Barta's bound for the XXZ model on a 12-site fragment of the honeycomb lattice

For 12 spins 1/2, H = Σ (SᵢˣSⱼˣ + SᵢʸSⱼʸ + 2 SᵢᶻSⱼᶻ) over 12 bonds: 1–2, 2–3, 2–5, 4–5, 4–7, 5–8, 6–7, 7–10, 8–9, 8–11, 9–12, 10–11. Bound the lowest energy E with total Sᶻ = 0, and the step from E to the lowest energy with Sᶻ = 1.

Bounds are rounded outwards (lower ones down, upper ones up) unless marked “about”, and the stars' minima are rounded down. Errors and the step's range come from the printed bounds.

Rotating the sublattice {1,3,5,7,9,11} by π about z (Marshall) makes every exchange element −1/2, so E ≥ min Hψ/ψ for any ψ > 0 on the 924 configurations with 6 spins down. If a counts antiparallel bonds, ψ = 1 has Hψ/ψ = 6 − 1.5a. As a is at most 12 and averages 12×2×6×6/(12×11) = 72/11, −12 ≤ E ≤ −3.818.

Take ψ = tᵃ with t = 1.57. Exchanging an antiparallel bond's spins adds −½t^(the change in a) to the diagonal energy. The worst configuration at each a:
a | configurations | down spins of the worst | Hψ/ψ
12 | 2 | {1,3,5,7,9,11} | −6 − ½(t⁻¹ + 4t⁻² + 5t⁻³ + 2t⁻⁴) ≥ −7.941
11 | 2 | {2,4,6,8,9,10} | −5 − ½(t + t⁻¹ + 5t⁻² + 3t⁻³ + t⁻⁴) ≥ −7.588
10 | 24 | {1,3,5,7,9,10} | −4 − ½(t² + 1 + 3t⁻¹ + 3t⁻² + t⁻³ + t⁻⁴) ≥ −7.508
9 | 86 | {1,3,4,7,9,11} | −3 − ½(t³ + 3 + 4t⁻¹ + t⁻²) ≥ −7.912
8 | 152 | {1,3,7,8,9,11} | −2 − ½(t⁴ + t + 3 + t⁻¹ + t⁻² + t⁻³) ≥ −7.974
7 | 200 | {1,3,4,7,9,10} | −1 − ½(t³ + 2t² + t + 2 + t⁻¹) ≥ −7.504
6 | 220 | {1,3,6,8,9,11} | −½(t⁴ + 2t² + t + 2) ≥ −7.288
5 | 130 | {1,2,5,6,8,11} | 1 − ½(2t³ + 3t²) ≥ −6.568
4 | 78 | {4…9} | 2 − ½(t⁴ + 2t³ + t) ≥ −5.693
3 | 30 | {1,2,4,5,6,7} | 3 − ½(t⁴ + t³ + t²) ≥ −3.206
So E ≥ −7.974. Raising t worsens the row a = 8, and lowering it a = 12. Numerically, those values of a hold 4.9% and 56% of the true state's weight.

For comparison, a star of d bonds with Sᶻ = m has its lowest level at −Δ/4 − ½√((d+1)²/4 + (Δ² − 1)m²) if |m| ≤ (d − 1)/2, where Δ = 2 is the zz coupling. Its polarized states, at Δd/4, lie higher. H is the sum of the stars of 1, 2 and 3 bonds around {1,3,5,7,9,11}, with the minima −0.5 − 2/4, −0.5 − ½√(1.5² + 3×0.5²) and −0.5 − ½√(2² + 3×1²), so E ≥ −2×1 − 2×1.367 − 2×1.823 = −8.38.

The eigenvector certifies −7.20263 ≤ E ≤ −7.20262. Barta's and Rayleigh's bounds, each optimized, with parameters counted after symmetry and errors relative to that upper end:
  tᵃ (1 parameter): −7.950 (10%) and −6.783 (5.8%)
  a factor per bond (11 parameters): −7.631 (5.9%) and −6.931 (3.8%)
  + pairs at distance 2 (26 parameters): −7.465 (3.6%) and −7.022 (2.5%)
  + all pairs (45 parameters, 0.2 s): −7.308 (1.5%) and −7.163 (0.55%)
Rayleigh's best t is about 2.276, and at its unrounded value Barta's bound is about −24.4.

With 5 spins down, such functions give [−6.971, −6.789]. So by them alone the step lies between −6.971 + 7.163 = 0.192 and −6.789 + 7.308 = 0.519. That sector's eigenvector certifies [−6.80658, −6.80657], and the two eigenvectors narrow the difference to [0.39604, 0.39606].